Do the charges −1, −1.1 and 1.2 bind at masses 1, 1/2 and 4?

In the 3D continuum (ħ = 1), three particles with masses 1, 1/2 and 4 and charges −1, −1.1 and 1.2 have
H = p₁²/2 + p₂² + p₃²/8 + 1.1/r₁₂ − 1.2/r₁₃ − 1.32/r₂₃.
E is the bottom of the spectrum at zero total momentum.

Final and intermediate bounds are rounded outwards (lower ones down, upper ones up), with their coefficients rounded in the safe direction and the masses around a fixed centre up. Percentages come from the printed numbers.

1. The threshold. The atom 13 has reduced mass 0.8 and energy −0.576 and the atom 23 has reduced mass 4/9 and energy −0.3872, so binding means E < −0.576. Far away, particle 2 feels −0.22/r, which guarantees some binding but not how much.

2. One exponential. Any state's mean energy bounds E from above. Put r₁₂ = x + y, r₁₃ = x + z, r₂₃ = y + z, with volume r₁₂r₁₃r₂₃ dx dy dz. For the weight exp(−αx − βy − γz), let Π = αβγ. In units of 1/Π³, the overlap (the integral of 1) is 2(α + β + γ)(αβ + αγ + βγ) − 4Π, and the integral of 1/r₁₂ is 2α²β² + (α + β + γ)Π. By parts, ψ = e^(−F) has ⟨p²⟩ = ⟨∇²F⟩/2. Between two exponentials with exponents a, b and a′, b′ at a particle, its p² gives (a + b)(a′ + b′) − (ab′ + a′b)(1 − cos θ), with θ the angle there, and the integral of 1 − cos θ₁ is 4α²(β + γ). Take ψ = exp(−7r₁₃/2 − r₂₃/2).
ψ² has (α, β, γ) = (7, 1, 8), Π = 56 and overlap 2·16·71 − 4·56 = 2048. 1/r₁₂ gives 2·7² + 896 = 994, 1/r₁₃ gives 2·56² + 896 = 7168 and 1/r₂₃ gives 2·8² + 896 = 1024.
Then p₁² gives (7/2)·7168 = 25088, p₂² gives (1/2)·1024 = 512 and p₃² gives (7/2)·7168 + (1/2)·1024 = 25600. The kinetic energy is (1/2)·25088 + 512 + (1/8)·25600 = 16256 and the net attraction is −1.1·994 + 1.2·7168 + 1.32·1024 = 8859.88.
Multiplying the exponents by λ gives ⟨H⟩ ≤ 7.9375λ² − 4.32611λ. At λ ≈ 0.2725, E ≤ −4.32611²/(4·7.9375) ≤ −0.58945. That is 2.3% below −0.576.

3. Two exponentials. Take ψ = φ + χ/2, with φ = exp(−6r₁₃ − r₂₃) and χ = exp(r₁₂ − 4r₁₃ − 5r₂₃).
φ² has (α, β, γ) = (12, 2, 14), Π = 336 and overlap 2·28·220 − 4·336 = 10976. 1/r₁₂ gives 2·24² + 9408 = 10560, 1/r₁₃ gives 2·168² + 9408 = 65856 and 1/r₂₃ gives 2·28² + 9408 = 10976.
Then p₁² gives 6·65856 = 395136, p₂² gives 10976 and p₃² gives 6·65856 + 10976 = 406112. The kinetic energy is (1/2)·395136 + 10976 + (1/8)·406112 = 259308 and the net attraction is −1.1·10560 + 1.2·65856 + 1.32·10976 = 81899.52.
φχ has (α, β, γ) = (9, 5, 16), Π = 720 and overlap 2·30·269 − 4·720 = 13260. 1/r₁₂ gives 2·45² + 21600 = 25650, 1/r₁₃ gives 2·144² + 21600 = 63072 and 1/r₂₃ gives 2·80² + 21600 = 34400. The three 1 − cos θ give 6804, 2500 and 14336.
Then p₁² gives 18·13260 + 6·6804 = 279504, p₂² gives 4·13260 + 2500 = 55540 and p₃² gives 63·13260 − 34·14336 = 347956. The kinetic energy is (1/2)·279504 + 55540 + (1/8)·347956 = 477573/2 and the net attraction is −1.1·25650 + 1.2·63072 + 1.32·34400 = 92879.4.
χ² has (α, β, γ) = (6, 8, 18), Π = 864 and overlap 2·32·300 − 4·864 = 15744. 1/r₁₂ gives 2·48² + 27648 = 32256, 1/r₁₃ gives 2·108² + 27648 = 50976 and 1/r₂₃ gives 2·144² + 27648 = 69120.
Then p₁² gives −32256 + 4·50976 = 171648, p₂² gives −32256 + 5·69120 = 313344 and p₃² gives 4·50976 + 5·69120 = 549504. The kinetic energy is (1/2)·171648 + 313344 + (1/8)·549504 = 467856 and the net attraction is −1.1·32256 + 1.2·50976 + 1.32·69120 = 116928.
Relative to φ², the other two have the weights (7/15)³ ≈ 0.1016296 and (1/4)·(7/18)³ ≈ 0.01470336. The sums are about 12555.1 for the norm, 290455 for the kinetic energy and 93058.1 for the attraction.
Multiplying the exponents by λ gives ⟨H⟩ ≤ 23.1345λ² − 7.41197λ. At λ ≈ 0.1602, E ≤ −7.41197²/(4·23.1345) ≤ −0.59367.

4. Bazley's lower bound. Since p₃² = (p₁ + p₂)² = 0.6p₁² − 3p₂²/2 + (5/2)(0.4p₁ + p₂)², the kinetic energy is at least that of masses 0.870 and 8/13 around a fixed centre. Without 1.1/r₁₂ the ground state is exp(−1.044r₁₃ − 264r₂₃/325), at −0.6264 − 4356/8125 = −18891/16250, and the next level is 3267/8125 higher. The bare ground state has ⟨r₁₂⟩ = 3/2.088 + 3/(528/325) − (3·1.044² + 7·1.044·(264/325) + 3·(264/325)²)/(2·(6033/3250)³) ≤ 2.410, so by Cauchy–Schwarz 1.1/r₁₂ is at least 1.1/2.410 times its projector. That lifts this one state and leaves the next level where it is.
E ≥ −18891/16250 + min(1.1/2.410, 3267/8125) ≥ −0.76044.

Result: −0.76044 ≤ E ≤ −0.59367. The system is bound by at least 0.59367 − 0.576 = 0.01767, or about 3.1% of the atom's binding energy. A large basis gives −0.59573 (uncertified), so the proof finds about 90% of the binding.
Step 3's state has ⟨1/r₁₂⟩ ≤ 0.175, ⟨1/r₁₃⟩ ≈ 0.932 and ⟨1/r₂₃⟩ ≈ 0.198. So it stays below −0.576 while the coefficient of 1/r₁₂ is under 1.1 + 0.01767/0.175 ≥ 1.20.

Second case. Three particles with masses 1, 1/2 and 4 and charges −1, −1.2 and 1.2 have
H = p₁²/2 + p₂² + p₃²/8 + 1.2/r₁₂ − 1.2/r₁₃ − 1.44/r₂₃.

1. The threshold. The atom 13 has reduced mass 0.8 and energy −0.576 and the atom 23 has reduced mass 4/9 and energy −0.4608, so binding means E < −0.576. Far away, particle 2 feels −0.24/r, which guarantees some binding but not how much.

2. One exponential. Take ψ = exp(r₁₂/2 − 13r₁₃/2 − 2r₂₃).
ψ² has (α, β, γ) = (12, 3, 17), Π = 612 and overlap 2·32·291 − 4·612 = 16176. 1/r₁₂ gives 2·36² + 19584 = 22176, 1/r₁₃ gives 2·204² + 19584 = 102816 and 1/r₂₃ gives 2·51² + 19584 = 24786.
Then p₁² gives −(1/2)·22176 + (13/2)·102816 = 657216, p₂² gives −(1/2)·22176 + 2·24786 = 38484 and p₃² gives (13/2)·102816 + 2·24786 = 717876. The kinetic energy is (1/2)·657216 + 38484 + (1/8)·717876 = 913653/2 and the net attraction is −1.2·22176 + 1.2·102816 + 1.44·24786 = 132459.84.
Multiplying the exponents by λ gives ⟨H⟩ ≤ 28.2411λ² − 8.18866λ. At λ ≈ 0.1450, E ≤ −8.18866²/(4·28.2411) ≤ −0.59358. That is 3.1% below −0.576.

3. Two exponentials. Take ψ = φ + 0.9χ, with φ = exp(−6r₁₃ − r₂₃) and χ = exp(r₁₂ − 4r₁₃ − 5r₂₃).
φ² has (α, β, γ) = (12, 2, 14), Π = 336 and overlap 2·28·220 − 4·336 = 10976. 1/r₁₂ gives 2·24² + 9408 = 10560, 1/r₁₃ gives 2·168² + 9408 = 65856 and 1/r₂₃ gives 2·28² + 9408 = 10976.
Then p₁² gives 6·65856 = 395136, p₂² gives 10976 and p₃² gives 6·65856 + 10976 = 406112. The kinetic energy is (1/2)·395136 + 10976 + (1/8)·406112 = 259308 and the net attraction is −1.2·10560 + 1.2·65856 + 1.44·10976 = 82160.64.
φχ has (α, β, γ) = (9, 5, 16), Π = 720 and overlap 2·30·269 − 4·720 = 13260. 1/r₁₂ gives 2·45² + 21600 = 25650, 1/r₁₃ gives 2·144² + 21600 = 63072 and 1/r₂₃ gives 2·80² + 21600 = 34400. The three 1 − cos θ give 6804, 2500 and 14336.
Then p₁² gives 18·13260 + 6·6804 = 279504, p₂² gives 4·13260 + 2500 = 55540 and p₃² gives 63·13260 − 34·14336 = 347956. The kinetic energy is (1/2)·279504 + 55540 + (1/8)·347956 = 477573/2 and the net attraction is −1.2·25650 + 1.2·63072 + 1.44·34400 = 94442.4.
χ² has (α, β, γ) = (6, 8, 18), Π = 864 and overlap 2·32·300 − 4·864 = 15744. 1/r₁₂ gives 2·48² + 27648 = 32256, 1/r₁₃ gives 2·108² + 27648 = 50976 and 1/r₂₃ gives 2·144² + 27648 = 69120.
Then p₁² gives −32256 + 4·50976 = 171648, p₂² gives −32256 + 5·69120 = 313344 and p₃² gives 4·50976 + 5·69120 = 549504. The kinetic energy is (1/2)·171648 + 313344 + (1/8)·549504 = 467856 and the net attraction is −1.2·32256 + 1.2·50976 + 1.44·69120 = 121996.8.
Relative to φ², the other two have the weights 1.8·(7/15)³ ≈ 0.1829333 and 0.81·(7/18)³ ≈ 0.04763889. The sums are about 14151.7 for the norm, 325278 for the kinetic energy and 105249 for the attraction.
Multiplying the exponents by λ gives ⟨H⟩ ≤ 22.9851λ² − 7.43719λ. At λ ≈ 0.1618, E ≤ −7.43719²/(4·22.9851) ≤ −0.60160.

4. Bazley's lower bound. Since p₃² = (p₁ + p₂)² = 0.58p₁² − 29p₂²/21 + (50/21)(0.42p₁ + p₂)², the kinetic energy is at least that of masses 0.874 and 0.605 around a fixed centre. Without 1.2/r₁₂ the ground state is exp(−1.0488r₁₃ − 0.8712r₂₃), at −0.62928 − 0.627264 = −1.256544, and the next level is 0.470448 higher. The bare ground state has ⟨r₁₂⟩ = 3/2.0976 + 3/1.7424 − (3·1.0488² + 7·1.0488·0.8712 + 3·0.8712²)/(2·1.92³) ≤ 2.307, so by Cauchy–Schwarz 1.2/r₁₂ is at least 1.2/2.307 times its projector.
E ≥ −1.256544 + min(1.2/2.307, 0.470448) ≥ −0.78610.

Result: −0.78610 ≤ E ≤ −0.60160. The system is bound by at least 0.60160 − 0.576 = 0.0256, or about 4.4% of the atom's binding energy. A large basis gives −0.60447 (uncertified), so the proof finds about 90% of the binding.
Step 3's state has ⟨1/r₁₂⟩ ≤ 0.192, ⟨1/r₁₃⟩ ≈ 0.913 and ⟨1/r₂₃⟩ ≈ 0.235. So it stays below −0.576 while the coefficient of 1/r₁₂ is under 1.2 + 0.0256/0.192 ≥ 1.33.